The magnetization curve of the spin-½ Heisenberg diamond chain with bonds between its nodes

Each cell n ∈ ℤ has spins aₙ, bₙ and cₙ of length ½ (ħ = 1), and

H = H₀ − h Sᶻ_total, with H₀ = Σₙ [aₙ·bₙ + aₙ·cₙ + bₙ·aₙ₊₁ + cₙ·aₙ₊₁ + bₙ·cₙ + aₙ·aₙ₊₁].

Bound M, the ground state's Sᶻ per cell, for h ≥ 0.

Bounds on energies, M and h are rounded outwards (lower ones down, upper ones up). Widths come from the printed bounds.

Let e(h) be the ground-state energy per cell. At h = 1.2, the translates of

K = a₁·b₁ + a₁·c₁ + b₁·a₂ + c₁·a₂ + b₁·c₁ + a₁·a₂ − 0.6 aᶻ₁ − 0.6 aᶻ₂ − 1.2 bᶻ₁ − 1.2 cᶻ₁

add up to H. The sectors of K begin at 3.3 for total Sᶻ = −2 (1 state), 0.1 for −1 (4), −1.7055 for 0 (6), −1.7 for 1 (4) and −0.3 for 2 (1). The lowest is a root of 200λ³ + 100λ² − 522λ − 189. So e(1.2) ≥ −1.706.

Below, L ≤ e comes in the same way from clusters of up to ten spins, with the best added operator that cancels between translates. These are separate certificates, which are not printed, and L(1.2) = −1.64373 improves on the bound from K. A matrix-product state with ⟨H₀⟩ ≤ ε and magnetization m (both rounded safely) gives e ≤ U = ε − hm, rounded up. Reversing all spins shows that M ≥ 0 for h > 0. A ground state at h is a trial state at h′, so (h′ − h)M ≤ U(h) − L(h′), and the best h′ on each side gives the last column. A cluster certificate proves M = 1.5 for h > 4.001.

h | ε | m | U | L | proved M
0 | −1.193 | 0 | −1.193 | −1.25001 | within ±0.15
0.4 | −1.0435 | 0.5 | −1.2435 | −1.25001 | 0 to 0.51
0.8 | −1.04354 | 0.5 | −1.44354 | −1.44368 | 0.483 to 0.501
1.2 | −1.04354 | 0.5 | −1.64354 | −1.64373 | 0.49 to 0.71
1.6 | −0.5481 | 0.852 | −1.9113 | −1.927 | 0.66 to 0.99
2 | −0.3464 | 0.9655 | −2.2774 | −2.307 | 0.87 to 1.05
2.4 | −0.275 | 1 | −2.675 | −2.706 | 0.93 to 1.08
2.8 | −0.1553 | 1.0446 | −3.0801 | −3.113 | 0.96 to 1.14
3.2 | 0.0678 | 1.1188 | −3.5123 | −3.536 | 1.00 to 1.23
3.6 | 0.4029 | 1.217 | −3.9783 | −4.001 | 1.10 to 1.31
4 | 1.50001 | 1.5 | −4.49999 | −4.50001 | 1.24 to 1.5
4.4 | 1.5 | 1.5 | −5.1 | −5.1 | 1.5

The trial energy −1.04354 − 0.5h exceeds L(0.4) by at most 0.00647 and L(1.2) by at most 0.00019, so 0.5 − 0.00647/(h − 0.4) ≤ M ≤ 0.5 + 0.00019/(1.2 − h) in between. For 0.6 ≤ h ≤ 1, this keeps M within 0.467 to 0.501, where 1/2 is 1/3 of saturation. The trial state at h = 0.8 has, averaged over n, ⟨aᶻₙ⟩ = −0.242, ⟨bᶻₙ⟩ = 0.371, ⟨cᶻₙ⟩ = 0.371, ⟨aₙ·bₙ⟩ = −0.356, ⟨aₙ·cₙ⟩ = −0.356, ⟨bₙ·aₙ₊₁⟩ = −0.356, ⟨cₙ·aₙ₊₁⟩ = −0.356, ⟨bₙ·cₙ⟩ = 0.250 and ⟨aₙ·aₙ₊₁⟩ = 0.129.

At h = 0.8, the rows 0.4 and 1.2 give (−1.25001 + 1.44354)/0.4 ≤ M ≤ (−1.44354 + 1.64373)/0.4. That interval depends on the cluster (a run of sites in the order a₁, b₁, c₁, a₂, …) as follows.

best of up to three clusters of each length, by the sum of both L | L(0.4) | L(1.2) | M(0.8) | width, as a part of saturation | time
a₁…a₂ | −1.527 | −1.706 | 0 to 0.66 | 44% | 0.08 s
a₁…b₂ | −1.52 | −1.703 | 0 to 0.65 | 43% | 0.1 s
a₁…c₂ | −1.50001 | −1.70001 | 0 to 0.65 | 43% | 0.1 s
a₁…a₃ | −1.263 | −1.6532 | 0.451 to 0.525 | 4.9% | 0.2 s
a₁…b₃ | −1.263 | −1.6475 | 0.451 to 0.510 | 3.9% | 0.5 s
a₁…c₃ | −1.263 | −1.6453 | 0.451 to 0.505 | 3.6% | 1 s
first table (up to 10 spins) | −1.25001 | −1.64373 | 0.483 to 0.501 | 1.2% | 13 s

The rounded table can't prove an exactly flat plateau, but it limits how wide one can be. A state of magnetization M has ⟨H₀⟩ ≥ L + hM for every row of the first table. To be a ground state it must lie at or below every trial energy, which is possible only between the fields listed here for chosen values of M.

M | ⟨H₀⟩ ≥ | lowest h | highest h
0 | −1.25001 | 0 | (−1.04354 + 1.25001)/0.5 ≤ 0.42
1/2 | −1.04368 | (−1.04368 + 1.193)/0.5 ≥ 0.29 | (−0.5481 + 1.04368)/(0.852 − 0.5) ≤ 1.41
1 | −0.306 | (−0.306 + 0.5481)/(1 − 0.852) ≥ 1.63 | (0.0678 + 0.306)/(1.1188 − 1) ≤ 3.15